An electron in a spherical cavity with a metal wall: local-energy bounds

In effective atomic units, H = −½∇² − 6/(144 − r²) acts in the 3D continuum region r < 12, with ψ = 0 at r = 12. The potential is the attraction to the electron's image in the grounded wall. Bound E, the lowest level with ℓ = 3, from both sides. Levels are counted within that sector.

Bounds are rounded outwards (lower ones down, upper ones up). Gaps come from the printed numbers.

Put r = 12x and write the radial function as r³ f(x). On 0 < x < 1,
  Hf = [−(x − x³)f″ − (8 − 8x²)f′ − 12x f]/(288x − 288x³).
The boundary condition is f(1) = 0. If f > 0 inside, E lies between the extremes of the local energy e = Hf/f (Barta). For e to stay finite, f needs f′(0) = 0 and f″(1) = −2f′(1).

Degree 3 allows:
  f = (1 − x)(1 + x − x²) = 1 − 2x² + x³,
  f′ = −4x + 3x²,
  f″ = −4 + 6x,
  (288x − 288x³)·Hf = 24x − 30x² − 12x³ + 18x⁴,
  e = (4 + 3x)/(48 + 96x − 48x³).
Expand both polynomials in x^j(1 − x)^(3 − j):
j | numerator | denominator | ratio
0 | 4 | 48 | 0.0833
1 | 15 | 240 | 0.0625
2 | 18 | 336 | 0.0536
3 | 7 | 96 | 0.0729
The denominators are positive, so f has no other zero and e is a weighted mean of the ratios. Rows 2 and 0, rounded outwards, prove 0.0535 ≤ E ≤ 0.0834. Subdivision sharpens that to 0.0608 ≤ E ≤ 0.0834, with e least near x = 0.57.

Degree 7 does better:
  f = (1 − x)(103 + 103x − 70x² − 70x³ + 20x⁴ + 24x⁵ − 9x⁶) = 103 − 173x² + 90x⁴ + 4x⁵ − 33x⁶ + 9x⁷,
  f′ = −346x + 360x³ + 20x⁴ − 198x⁵ + 63x⁶,
  f″ = −346 + 1080x² + 80x³ − 990x⁴ + 378x⁵,
  (288x − 288x³)·Hf = 1878x − 4998x³ − 240x⁴ + 5454x⁵ − 690x⁶ − 2178x⁷ + 774x⁸,
  e = (313 + 626x + 106x² − 454x³ − 105x⁴ + 129x⁵)/(4944 + 9888x + 1584x² − 6720x³ − 2400x⁴ + 2112x⁵ + 720x⁶ − 432x⁷).
Expand both polynomials in x^j(1 − x)^(7 − j):
j | numerator | denominator | ratio
0 | 313 | 4944 | 0.063309
1 | 2817 | 44496 | 0.063309
2 | 10435 | 164736 | 0.063344
3 | 20421 | 322560 | 0.063309
4 | 22614 | 357360 | 0.063281
5 | 14113 | 222576 | 0.063408
6 | 4604 | 72720 | 0.063311
7 | 615 | 9696 | 0.063428
Rows 4 and 7, rounded outwards, prove 0.063280 ≤ E ≤ 0.063429.

The next level in the sector is Δ ≈ 0.214 higher. Polynomials fitted to flatten e about a numerical solution's energy, checked exactly, give:
degree | lower | upper | gap/Δ | seconds
5 | 0.06309 | 0.06351 | 0.0020 | 0.01
7 | 0.063346 | 0.063358 | 5.6e-5 | 0.009
9 | 0.06335237 | 0.06335250 | 6.1e-7 | 0.01

At E ≈ 0.06335 the eigenfunction's series begins 1 − 1.68x² + 0.882x⁴, and f/103 begins 1 − 1.68x² + 0.874x⁴ + 0.0388x⁵. The printed f of degree 7 has ⟨r⟩ ≈ 8.851, against 8.851 for the eigenfunction (both uncertified). Its bounds are 7.0e-4 Δ apart, while its mean energy is only 5.1e-9 Δ above E (from unrounded values).

Local-energy bounds on the lowest level at four values of ℓ:
ℓ | lower | upper
0 | −0.03960 | −0.03959
1 | −0.01604 | −0.01603
2 | 0.01864 | 0.01865
3 | 0.06335 | 0.06336
So E lies above the lowest levels of ℓ = 0, 1 and 2.